One qubit and one mode with tilted coupling

With Pauli matrices X, Y, Z and an untruncated oscillator a, in units of a's quantum,
H = 0.5Z + a†a + (1.5X + 0.75Z)(a + a†).
Bound the ground energy E from below, by sums of squares and by constraints on the ground state's moments.

Bounds are rounded outwards (lower ones down, upper ones up). Gaps and percentages come from the printed numbers, unless stated otherwise.

H is real. A Ritz state with up to 20 quanta gives E ≤ −3.0549261, which is S ≈ 2.55 below the uncoupled level at −0.500. Dropping the square A†A with A = 1.5X + 0.75Z + a leaves −2.8125 + 0.5Z, so E ≥ −3.3125, a gap of 0.10 S.

Any other squares A†A may be dropped too, if what remains acts on the qubit alone. Letting A combine a, a† and qubit operators of the same symmetry gives −3.0824, closing 89% of that gap. Further terms in A, the best pair first, with the runners-up in brackets:
Xa and Xa†: −3.0601, 98% closed (in their place, the pair with Za would reach about −3.0709 and that with iYa −3.0824).
iYa and iYa†: −3.0566, 99% closed (in their place, the pair with Za would reach about −3.0566).

Pruned and rounded, such a certificate is H = R + Σ Qᵢⱼvᵢ†vⱼ, with Q positive semidefinite and given by its lower triangle:
v = (1, X, iY, Z, a, a†, Xa, Xa†),
Q = [1.212; 0.084, 1.212; −0.589, −0.125, 0.299; 0.125, 0.589, −0.107, 0.299; −0.076, 0.674, −0.033, 0.342, 0.477; 0.076, 0.076, −0.033, 0.033, 0, 0.023; 0.674, −0.076, −0.342, 0.033, −0.023, 0, 0.477; 0.076, 0.076, −0.033, 0.033, 0, 0.023, 0, 0.023].
Expanding reproduces H's terms with oscillators, here up to adjoints:
Xa: 0.674 + 0.076 + 0.674 + 0.076 = 1.5
Za: 0.342 + 0.033 + 0.342 + 0.033 = 0.75
a†a: 0.477 + 0.023 + 0.477 + 0.023 = 1
a: −0.076 + 0.076 − 0.076 + 0.076 = 0
iYa: 0.033 − 0.033 + 0.033 − 0.033 = 0
Xa†a: −2·0.023 + 2·0.023 = 0
What remains is R = −3.068, so E ≥ −3.068. This short version closes 95% of the first gap.

Allowing every A that is linear in the oscillator is the same as minimizing ⟨H⟩ over moments of degree 2 with all ⟨A†A⟩ ≥ 0, and gives −3.0566. An eigenstate also has ⟨[H, O]⟩ = 0, which that optimum violates. For example, with shares from unrounded bounds:
[H, Za] = −0.75 − 1.5iY − Za − 3i(Ya² + Ya†a) has the mean 0.094. Imposed alone, it closes 34% of what is left.
[H, Xa] = −1.5 + 0.75iY − Xa + iYa + 1.5i(Ya² + Ya†a) has the mean −0.037. Imposed alone, it closes 17% of what is left.
[H, iYa] = 0.75X − 1.5Z + Xa − iYa + 1.5(Xa² + Xa†a) − 3(Za² + Za†a) has the mean 0.10. Imposed alone, it closes 3.7% of what is left.
A ground state has ⟨O†[H, O]⟩ ≥ 0 as well, since O cannot lower its energy. One case limits the fourth moment:
O = a²: ⟨3Xa†²a + 1.5Za†²a + 2a†²a²⟩ ≤ 0.

In the table O runs over the products whose commutator fits the degree, and ⟨Oᵢ†[H, Oⱼ]⟩ is a positive matrix.
constraints | moments | lower bound | gap/S | time
degree 2: squares | 13 | −3.0566 | 6.6e-4 | 7 ms
and [H, O] | 13 | −3.05506 | 5.3e-5 | 9 ms
and O†[H, O] | 13 | −3.05506 | 5.3e-5 | 20 ms
degree 4: squares alone | 32 | −3.0566 | 6.6e-4 | 20 ms
and O†[H, O] for O = a² | 32 | −3.05517 | 9.6e-5 | 10 ms
and [H, O] | 32 | −3.054957 | 1.2e-5 | 20 ms
and O†[H, O] | 32 | −3.0549288 | 1.1e-6 | 20 ms
Squares of degree 4 alone gain nothing, as their quartic terms cannot cancel. The solver's residuals are bounded with the ground state's ‖aᵏψ‖ ≤ 2.25ᵏ, which follows from taking those powers for O. Maximizing ⟨H⟩ under the last row's constraints gives E ≤ −2.60 with no trial state.

With ⟨H⟩ held below the Ritz bound, the sixth row encloses these moments of the equal mixture of ground states:
moment | first row's optimum (uncertified) | proved
⟨Z⟩ | −0.521 | [−0.5208, −0.5205]
⟨Xa⟩ | −1.432 | [−1.4325, −1.4323]
⟨Za⟩ | −0.856 | [−0.8585, −0.8583]
⟨a²⟩ | 2.790 | [2.7922, 2.7926]
⟨a†a⟩ | 2.783 | [2.7899, 2.7905]